Moment bounds for a ligand-bridged pair of ions of spin 1 and 3/2, with a hole

The cluster has six orbitals and six electrons, with model parameters in eV:
- ion A: orbitals d₁ and d₂ at ε = −11; U = 8, J = 1
- ligand L: orbital p at ε = −3; U = 3
- ion B: orbitals d₁, d₂ and d₃ at ε = −17; U = 8, J = 1
Each atom has Σ εᵢnᵢ + U Σ nᵢ↑nᵢ↓, plus Kanamori's (U − 5J/2)nᵢnⱼ − 2J Sᵢ·Sⱼ + J(c†ᵢ↑c†ᵢ↓cⱼ↓cⱼ↑ + h.c.) for each pair of its orbitals. The hopping −t Σσ (c†ᵢσ cⱼσ + h.c.) has t = 0.6 for A(d₁)–L(p) and B(d₁)–L(p).

E(S) is this finite model's lowest energy with total spin S, measured from −56 eV, the rounded minimum without hopping. Do high-degree operators on single atoms or bilinears between atoms give the better lower bound?

Bounds are rounded outwards (lower ones down, upper ones up, after a tiny safety margin that can shift even round values). Gaps and percentages come from the printed numbers, and those marked ≤ are rounded up.

Writing n(s) for n electrons with spin s, the interacting atoms have these lowest energies at and near their fillings:
- A: 1(1/2) at −11; 2(0) at −15; 2(1) at −17; 3(1/2) at −14
- L: 0(0) at 0; 1(1/2) at −3; 2(0) at −3
- B: 2(0) at −27; 2(1) at −29; 3(1/2) at −33; 3(3/2) at −36; 4(0) at −31; 4(1) at −33

Without hopping, a lowest state has 2(1) on A, 1(1/2) on L and 3(3/2) on B, at −17 − 3 − 36. With it, numerical eigenvectors give E(0) ≤ −0.14968, E(1) ≤ −0.23249, E(2) ≤ −0.27862 and E(3) ≤ 0.0001. For certified lower bounds we minimize ⟨H⟩ over symmetric moments that make ⟨X†Y⟩ positive semidefinite for X and Y in one list for the whole cluster, in a state annihilated by Σnᵢ − 6, by the total Sᶻ − S and S⁺, and by operators that lead to an impossible sector. The list always has 1, c, c† and the bilinears within each atom.

One route adds the bilinears between atoms, which gives the D, Q and G conditions. The other makes each interacting atom's density matrix positive, and adds the spin-½ parts of its cubic operators c†cc and quintic ones c†c†ccc, with adjoints, in which just one orbital, a hopping one, appears an odd number of times. For example, with A's orbitals numbered in order, the commutator of c₁↑ with that atom's energy is −11c₁↑ + 8n₁↓c₁↑ + 5n₂↑c₁↑ + 6n₂↓c₁↑ − S⁻₂c₁↓ + c†₁↓c₂↓c₂↑. Spin dressing adds Sᶻc↑ + S⁻c↓, with an ion's spin and another atom's hopping electron.

constraints | moments for each S | seconds | E(0) ≥ | E(1) ≥ | E(2) ≥ | gap/|E(2)|
atomic density matrices | 68, 129, 129 | 0.4 | −1.698 | −1.698 | −1.336 | 380%
those + cubic | 110, 213, 213 | 0.9 | −0.355 | −0.351 | −0.2896 | 3.9%
those + cubic + quintic | 248, 489, 489 | 2.6 | −0.342 | −0.340 | −0.2889 | 3.7%
DQG | 79, 170, 170 | 0.4 | −0.1894 | −0.2786 | −0.27863 | ≤0.01%
DQG + atomic density matrices | 101, 213, 213 | 0.6 | −0.1894 | −0.2781 | −0.27863 | ≤0.01%
both routes | 263, 537, 537 | 2.8 | −0.1562 | −0.2742 | −0.27863 | ≤0.01%
both + spin dressing | 333, 698, 698 | 5.2 | −0.14971 | −0.2417 | −0.27863 | ≤0.01%

For the quintet, which hopping takes down to −0.279 eV, DQG ends within 0.01 meV, while the atomic route leaves 10.28 meV. The trial states put the triplet 46.13 meV above the quintet, and the table proves at least 36.92 meV. These are some uncertified optimal moments for S = 2, each rounded on its own, where a hop is Σσ (c†c + h.c.).

mean of | first row | with cubic | DQG | last row | trial state, symmetrized
electrons in A(d₁) | 1.000 | 1.000 | 1.000 | 1.000 | 1.000
electrons in A(d₂) | 1.000 | 1.000 | 1.000 | 1.000 | 1.000
electrons in L(p) | 1.000 | 0.997 | 0.997 | 0.997 | 0.997
electrons in B(d₁) | 1.000 | 1.003 | 1.003 | 1.003 | 1.003
electrons in B(d₂) | 1.000 | 1.000 | 1.000 | 1.000 | 1.000
spin squared on A | 1.928 | 1.963 | 1.965 | 1.965 | 1.965
spin squared on B | 3.664 | 3.713 | 3.716 | 3.716 | 3.716
hop A(d₁)–L(p) | 1.407 | 0.548 | 0.521 | 0.521 | 0.521
hop L(p)–B(d₁) | 1.082 | 0.418 | 0.398 | 0.398 | 0.398
spin product of A and B | 0.757 | 1.253 | 1.435 | 1.435 | 1.435

Scaling every hopping changes the comparison as follows.

S | factor | E(S) ≤ | with cubic | gap | DQG | gap
0 | 0.25 | −0.0092 | −0.0230 | 150% | −0.0121 | 32%
0 | 0.5 | −0.0372 | −0.0913 | 145% | −0.0481 | 29%
0 | 2 | −0.6106 | −1.282 | 110% | −0.719 | 18%
0 | 4 | −2.4969 | −3.979 | 59% | −2.5825 | 3.4%
1 | 0.25 | −0.0145 | −0.0226 | 56% | −0.0181 | 25%
1 | 0.5 | −0.0582 | −0.0899 | 54% | −0.0716 | 23%
1 | 2 | −0.9141 | −1.274 | 39% | −1.033 | 13%
1 | 4 | −3.2489 | −3.970 | 22% | −3.405 | 4.8%
2 | 0.25 | −0.017555 | −0.01798 | 2.4% | −0.017556 | ≤0.01%
2 | 0.5 | −0.070134 | −0.0722 | 2.9% | −0.070135 | ≤0.01%
2 | 2 | −1.06756 | −1.1247 | 5.4% | −1.06757 | ≤0.01%
2 | 4 | −3.57102 | −3.681 | 3.1% | −3.57103 | ≤0.01%